A lower bound from overlapping impurity models for an acyclic C₁₄H₁₆ non-Kekulé diradical in the Hubbard model

The molecule is C₁₄H₁₆, with the SMILES [CH2]C(=C)C=CC(C=C)=CC(=C)C([CH2])=C. Its 14 carbons, numbered in that order, have one π orbital each, and the 13 bonds are 1–2–3, 4–5–6–7–8, 9–10–11, 12–13, 2–4, 6–9, 10–12 and 12–14. The Hamiltonian is H = −t Σ hᵢⱼ + U Σ nᵢ↑nᵢ↓, where hᵢⱼ = Σσ (c†ᵢσ cⱼσ + h.c.) hops along a bond. Here t = 1 and U = 2, so energies are in units of t.

We bound E₀, the lowest energy of this finite lattice model with 14 π electrons, by writing H as small impurity models plus free electrons.

Bounds are rounded outwards (lower ones down, upper ones up). Gaps and their percentages come from the printed numbers.

The Hückel levels are ±2.178, ±1.914, ±1.654, ±1, ±0.860, ±0.337 and 0 (twice), so 14 free electrons leave an open shell, with two in the two orbitals at 0. The best determinant found, with Sᶻ = 1, gives −9.745 and a matrix-product state of bond dimension 320 gives E₀ ≤ −10.550. The difference, 0.805, serves as the correlation energy.

Let P be the spin-summed density matrix of free electrons at a temperature τ. For τ = 0.5, the best of seven tried for single atoms, the chemical potential is 0.00 and the occupations, each rounded from its full value, are 1.97, 1.96, 1.93, 1.76, 1.70, 1.32, 1.00 (×2), 0.68, 0.30, 0.24, 0.07, 0.04 and 0.03. In P, atom i is tied to just one other orbital, its bath fᵢ ∝ Σ Pᵢⱼcⱼ over j ≠ i. Since 2n↑n↓ = (n − 1)² + (n − 1), we take from H, for each atom, the two-orbital piece (nᵢ − 1)² − vΣσ(c†ᵢσfᵢσ + h.c.), with fᵢ normalized. What remains has no interaction, and the lowest energies of all the parts add up to a lower bound, although the fᵢ overlap. A piece's lowest energy is 0.5 − √(0.25 + 4v²). Below, fᵢ is row i of 100P, rounded and without its smallest entries, for the first of the equivalent atoms; v is tuned; and the slack is the piece's mean in the symmetry-averaged trial state less its bound.

atoms | fᵢ ∝ | v | energy ≥ | slack
1, 3 | 56c₂ − 10c₅ | 0.23 | −0.1795 | 0.106
2 | 56c₁ + 56c₃ + 46c₄ − 6c₆ | 0.92 | −1.4068 | 0.075
4 | 60c₅ + 46c₂ − 9c₉ − 8c₇ | 0.43 | −0.4948 | 0.085
5 | 60c₄ + 49c₆ − 10c₁ − 10c₃ − 10c₈ − 7c₁₀ | 0.54 | −0.6902 | 0.063
6 | 51c₉ + 49c₅ + 47c₇ − 9c₁₁ − 6c₂ − 5c₁₂ | 0.52 | −0.6540 | 0.094
7 | 67c₈ + 47c₆ − 8c₄ − 6c₁₀ | 0.7 | −0.9867 | 0.051
8 | 67c₇ − 10c₅ − 10c₉ | 0.32 | −0.3122 | 0.050
9 | 51c₆ + 50c₁₀ − 10c₈ − 9c₄ − 8c₁₃ − 8c₁₄ | 0.42 | −0.4776 | 0.100
10 | 59c₁₁ + 50c₉ + 40c₁₂ − 7c₅ − 6c₇ | 0.66 | −0.9116 | 0.071
11 | 59c₁₀ − 10c₁₃ − 10c₁₄ − 9c₆ | 0.32 | −0.3122 | 0.075
12 | 57c₁₃ + 57c₁₄ + 40c₁₀ − 5c₆ | 0.92 | −1.4068 | 0.074
13, 14 | 57c₁₂ − 10c₁₁ − 8c₉ | 0.24 | −0.1932 | 0.102

The 14 pieces add up to at least −8.3983. H's one-body matrix less theirs has eigenvalues e = ±0.879, ±0.500, ±0.303, ±0.064, ±0.003, ±0.0003 and 0 (twice), and the remainder is Σ e(n − 1) over those orbitals. With 14 electrons Σ e(n − 1) is at least −3.499, so E₀ ≥ −3.499 − 8.3983 = −11.8973. The 14 pieces' slacks add up to 1.154, which is 86% of the 1.3473 between this and the upper bound.

With P unrounded, τ sets how far the baths reach. A piece can also be a bond with its baths (orthogonalized to it and each other), any one-body terms and tuned shares of U. Each bound is found and verified in about 0.3 s for atoms and 1.7 s for bonds, and gaps are shares of the correlation energy.

τ | neighbours' share of Σ Pᵢⱼ², i ≠ j | E₀ ≥ from 14 atoms | gap | E₀ ≥ from 13 bonds | gap
0.1 | 88% | −12.307 | 218% | −10.963 | 51%
0.2 | 91% | −12.054 | 187% | −10.988 | 54%
0.3 | 94% | −11.902 | 168% | −10.985 | 54%
0.5 | 97% | −11.890 | 166% | −10.928 | 47%
0.7 | 99% | −12.016 | 182% | −10.922 | 46%
1 | 99.5% | −12.188 | 203% | −10.966 | 52%
2 | >99.9% | −12.397 | 229% | −11.078 | 66%

At τ = 0.7, the 16 connected triples with their baths (up to six orbitals, 47 s) give E₀ ≥ −10.726, a gap of 22%. Without baths, the bounds and gaps are −15.889 (663%) for atoms, −13.931 (420%) for bonds, −12.336 (222%) for triples and −11.098 (68%) for connected sets of four. At best, −10.726 ≤ E₀ ≤ −10.550. At other U, the best of those temperatures give:

U | best determinant | E₀ ≤ | τ | E₀ ≥ from atoms | gap | τ | E₀ ≥ from bonds | gap
0.5 | −14.270 | −14.337 | 0.1 | −14.645 | 460% | 0.1 | −14.390 | 79%
1 | −12.675 | −12.932 | 0.2 | −13.612 | 265% | 0.1 | −13.076 | 56%
4 | −6.005 | −7.264 | 1 | −9.224 | 156% | 1 | −7.777 | 41%
8 | −3.187 | −4.172 | 2 | −5.889 | 174% | 2 | −4.610 | 44%